Weighted clusters for the spin-1/2 Heisenberg model on the kagome lattice with bonds across the hexagons, J = (1, 0.2)

Spins 1/2 sit on the infinite kagome lattice with bonds across the hexagons. Its 2D cell has three sites (A1 to A3), and A2(0,1) is A2 shifted by (0,1) cells. Each cell's nine bonds form two symmetry classes:
class 1, J₁ = 1: A1–A2, A1–A2(0,1), A1–A3, A1–A3(−1,1), A2–A3, A2–A3(−1,0) (making a connected net)
class 2, J₂ = 0.2: A1–A1(1,0), A2–A2(1,−1), A3–A3(0,1) (diameters of the hexagons, making chains)
H = Σ J Sᵢ·Sⱼ counts each bond once, with ħ = 1. Bound the ground-state energy per site, e.

Bounds are rounded outwards (lower ones down, upper ones up), and a tiny safety margin can shift even round values. Unless stated otherwise, gaps and percentages come from the printed numbers.

Let c₁, c₂ be the means of ⟨S·S⟩ over each class. Then e = 2c₁ + 0.2 c₂. Adding angular momenta shows 4c₁ + 2c₂ ≥ −2 on a six-arm star (A1, A2, A3, A1(1,0), A1(−1,0), A2(0,1), A3(−1,1)) and 3c₁ ≥ −3/4 on a triangle (A1, A2, A3). Multiplying by 0.1 and 8/15 and summing gives e ≥ −0.6000.

Any state bounds e from above. These repeat a unit along the given cell vectors, perhaps with commuting or disjoint gates on top, so that interval arithmetic can evaluate them on the infinite lattice.
optimized unit | repeated by | e ≤
twelve unentangled spins | (2,0) (0,2) | −0.3 + 10⁻⁶
twelve spins with 36 commuting gates exp(−iθSᶻSᶻ), one a bond, in local axes | (2,0) (0,2) | −0.4070
one 13-site and one 11-site cluster | (2,−2) (1,3) | −0.4031
two 12-site clusters joined by four 4-site gates | (2,0) (2,−4) | −0.4320

For Anderson's cluster bound, spread one cell's total couplings, 6 for c₁ and 0.6 for c₂, over the matching terms in a cluster, to make an operator W. Averaged over its symmetry copies, ⟨W⟩ = 3e in the ground state, so e ≥ λ/3 for its lowest eigenvalue λ. The weights can be tuned, and other terms added with weights that cancel over equivalent places, since neither changes that average. These are six of 48 clusters tried with tuned weights, each the best trade-off of bound and simplicity in its size range, except V, picked as a weaker contrast:
I, a class-1 bond with one of its nine neighbours and two further sites: A1, A2, A3, A3(0,1), A3(0,−1)
II, A1 with its six neighbours: A1, A1(1,0), A1(−1,0), A2, A3, A2(0,1), A3(−1,1)
III, a square with seven of its eleven neighbours: A1, A2, A3(−1,0), A1(−1,0), A1(0,−1), A2(−1,1), A3(−1,1), A3, A2(−1,0), A2(0,1), A3(−2,1)
IV, a square with nine of its eleven neighbours: A1, A2, A3(−1,0), A1(−1,0), A1(0,−1), A2(−1,1), A3(−1,1), A3, A2(−1,0), A2(0,1), A3(−2,1), A2(1,−1), A3(−1,−1)
V, A1 with four of its six neighbours and eight further sites: A1, A2, A3, A2(0,1), A3(−1,1), A2(1,0), A3(−1,0), A3(0,1), A2(−1,1), A1(0,1), A1(0,−1), A1(1,−1), A1(−1,1)
VI, a class-2 bond with its ten neighbours and four further sites: A1, A1(1,0), A1(−1,0), A1(2,0), A3, A2(1,0), A2(0,1), A3(0,1), A1(0,1), A1(1,−1), A1(−2,0), A1(3,0), A2, A3(1,0), A2(1,1), A3(−1,1)

The table has certified lower bounds on e, with the number of free weights in brackets. The gap is from a row's best bound to the best trial state's energy, relative to that energy's magnitude, 0.4320.
cluster | sites | bonds by class | equal weights | tuned weights | added pair terms | added four-site terms | gap | seconds
I | 5 | 3+2 | −0.6001 | −0.5611 (1) | none free | none free | 30% | <0.1
II | 7 | 6+2 | −0.6001 | −0.5262 (1) | −0.5262 (2) | none free | 22% | <0.1
III | 11 | 16+3 | −0.5485 | −0.5049 (9) | −0.4994 (23) | not run | 16% | 0.4
IV | 13 | 16+5 | −0.5480 | −0.4954 (10) | −0.4888 (31) | not run | 13% | 2
V | 13 | 18+6 | −0.5204 | −0.4991 (5) | −0.4945 (14) | not run | 14% | 0.8
VI | 16 | 18+7 | −0.5521 | −0.4900 (7) | −0.4862 (22) | not run | 13% | 27
On VI, tuned weights close 52% of the gap from −0.5521 and added pair terms 3.2%.

Number the sites of VI from 1 to 16. Each row's terms share its weight evenly.
for | terms | equal weight | mean in a ground state of that W | tuned weight
c₁ | 1–5, 1–7, 2–6, 2–8 | 4/3 | −0.004 | 1.69
c₁ | 1–13, 1–16, 2–14, 2–15 | 4/3 | −0.359 | 1.33
c₁ | 5–6, 7–8 | 2/3 | −0.005 | 0.71
c₁ | 5–10, 6–10, 7–9, 8–9 | 4/3 | −0.368 | 1.08
c₁ | 5–13, 6–14, 7–16, 8–15 | 4/3 | −0.375 | 1.19
c₂ | 1–2 | 3/35 | −0.122 | 0.18
c₂ | 1–3, 2–4 | 6/35 | −0.118 | 0.19
c₂ | 3–11, 4–12 | 6/35 | −0.730 | 0.01
c₂ | 5–8, 6–7 | 6/35 | −0.122 | 0.22
Equal weights let c₁ be −0.375 on 5–13 but −0.004 on the equivalent 1–5. Tuning gives these two terms the weights 0.30 and 0.42, and both means become −0.220 in a mixture of the tuned W's lowest states. For total Sᶻ = 0, 1, 2, 3, 4, W's lowest levels are −1.4704, −1.4704, −1.4680, −1.4584, −1.4120, and no other sector goes below the least of them. With these rounded weights, interval Cholesky factorization proves W ≥ −1.4704, so e ≥ −0.4902. The table's −0.4900 comes from a separate certificate, with the weights tuned to seven decimals.

That optimum still tells apart operators that the lattice makes equivalent. Added terms equalize the sets (a) and (b) in turn, each the best of up to four tried, using five of the 15 further free weights.
set | added terms | mean just before its turn | weight
(a) | S·S on 1–6, 1–8, 2–5, 2–7 | 0.114 | 0.154
(a) | S·S on 3–13, 3–16, 4–14, 4–15 | 0.096 | 0.011
(a) | S·S on 5–7, 6–8 | 0.120 | 0.07
(a) | S·S on 9–15, 9–16, 10–13, 10–14 | 0.022 | −0.154
(a) | S·S on 13–16, 14–15 | 0.073 | −0.081
(b) | S·S on 1–4, 2–3 | 0.154 | 0.034
(b) | S·S on 1–11, 2–12 | 0.055 | −0.034
The nine earlier weights are now 1.672, 1.297, 0.728, 1.11, 1.193, 0.189, 0.164, −0.006, 0.253. With this rounding, W ≥ −1.4597, so e ≥ −0.4866, a gain of 0.0036. With unrounded weights, the two steps bring 83% and 17% of the gain. The table's −0.4862 comes from a separate certificate, with all 22 free weights tuned to seven decimals.

The best lower bound is the table's entry for VI with added pair terms, whose certificate isn't printed. So −0.4862 ≤ e ≤ −0.4320, which is 0.1320 to 0.1862 below the unentangled state's −0.3. Diagonalizing 18 sites with periods (3,−3) (1,1) gives an uncertified −0.4569.
uncertified mean | optimum of cluster VI | best trial state | difference × coefficient in e
c₁ | −0.2243 | −0.2008 | 0.0470
c₂ | −0.1875 | −0.1523 | 0.0070
The last column adds up to 0.0540, which differs from cluster VI's gap of 0.0542 owing to rounding.

Retuning cluster IV, without added terms, at other values of J₂ gives these bounds, beside its uncertified means:
J₂ | e ≥ | c₁ | c₂
−0.4 | −0.5211 | −0.23 | 0.18
−0.2 | −0.4899 | −0.23 | 0.13
0 | −0.4747 | −0.24 | −0.002
0.4 | −0.5481 | −0.21 | −0.31
0.6 | −0.6152 | −0.20 | −0.36
1 | −0.7692 | −0.18 | −0.41
Used as a trial state at another J₂, the original ground state has energy e + (c₂)(J₂ − 0.2), which can't be below that row's bound. Since e ≤ −0.4320, J₂ = 1 gives c₂ ≥ (−0.7692 + 0.4320)/0.8 ≥ −0.422 and J₂ = −0.2 gives c₂ ≤ (−0.4899 + 0.4320)/(−0.4) ≤ 0.145.